Quantum Max Cut on a bipartite graph with 6 vertices and 8 edges

On 6 qubits, hᵢⱼ = (1 − SWAPᵢⱼ)/2 projects on a singlet. Bound the top eigenvalue λ of Σ hᵢⱼ over the 8 edges 1–2, 1–4, 2–3, 2–5, 2–6, 3–4, 4–5, 4–6.

Bounds are rounded outwards (lower ones down, upper ones up). Percentages come from the printed bounds, and the share of λ that the cut achieves is rounded down.

Any state's score bounds λ from below. A maximum cut, {1,3,5,6} | {2,4}, takes every edge, and scores 8/2 as a product state. Singlets on the matching 2–6, 4–5 leave 1/4 on the other edges, and score 2 + 6/4 = 3.5.

From above, a star of d edges has Σh ≤ (d+1)/2, so the positive parts of 2⟨h⟩ − 1 form a fractional matching. Its dual, yᵢ + yⱼ ≥ 1 with y = 1 on {2,4} (0 elsewhere), gives λ ≤ (8 + 2)/2 = 5.

Squares of Hermitian operators are nonnegative, and expand by h² = h and {hᵢⱼ, hᵢₖ} = (hᵢⱼ + hᵢₖ − hⱼₖ)/2. Images are under the 48 symmetries generated by (5 6), (3 5), (2 4) and (1 3).
  (5 − 2(h₁₂ + h₂₃ + h₂₅ + h₂₆))² = 25 − 10(h₁₂ + h₂₃ + h₂₅ + h₂₆) − 2(h₁₃ + h₁₅ + h₁₆ + h₃₅ + h₃₆ + h₅₆), weight 1, 2 images
The weighted sum is ≥ 0, with constant 2×25 = 50. Dropping non-edges, each coefficient of −h should reach 10:
  8 edges like 1–2: 10
So λ ≤ 50/10 = 5.

An eigenstate of total spin 1 attains this, so λ = 5 exactly. At level k of a hierarchy, a semidefinite program finds the best sum of squares of degree-k polynomials in Paulis or swaps:
  Pauli level 1 (3 moments): λ ≤ 8.0001, 60% off
  swap level 1 (7 moments): λ ≤ 5.00001, <0.001% off

Total spin 3 scores 0. For each lower total spin S, the top eigenvalue, and its bound from swap level 1 with ⟨hS²⟩ = S(S+1)⟨h⟩ imposed:
  S = 2, irrep [5,1], dimension 6 − 1 = 5: 3; bound 3.001
  S = 1, irrep [4,2], dimension 15 − 6 = 9: 5; bound 5.001
  S = 0, irrep [3,3], dimension 20 − 15 = 5: 4; bound 4.001
Only S = 1 has a bound reaching λ.

By the printed squares alone, the cut achieves 4/5 ≥ 80.0% of λ.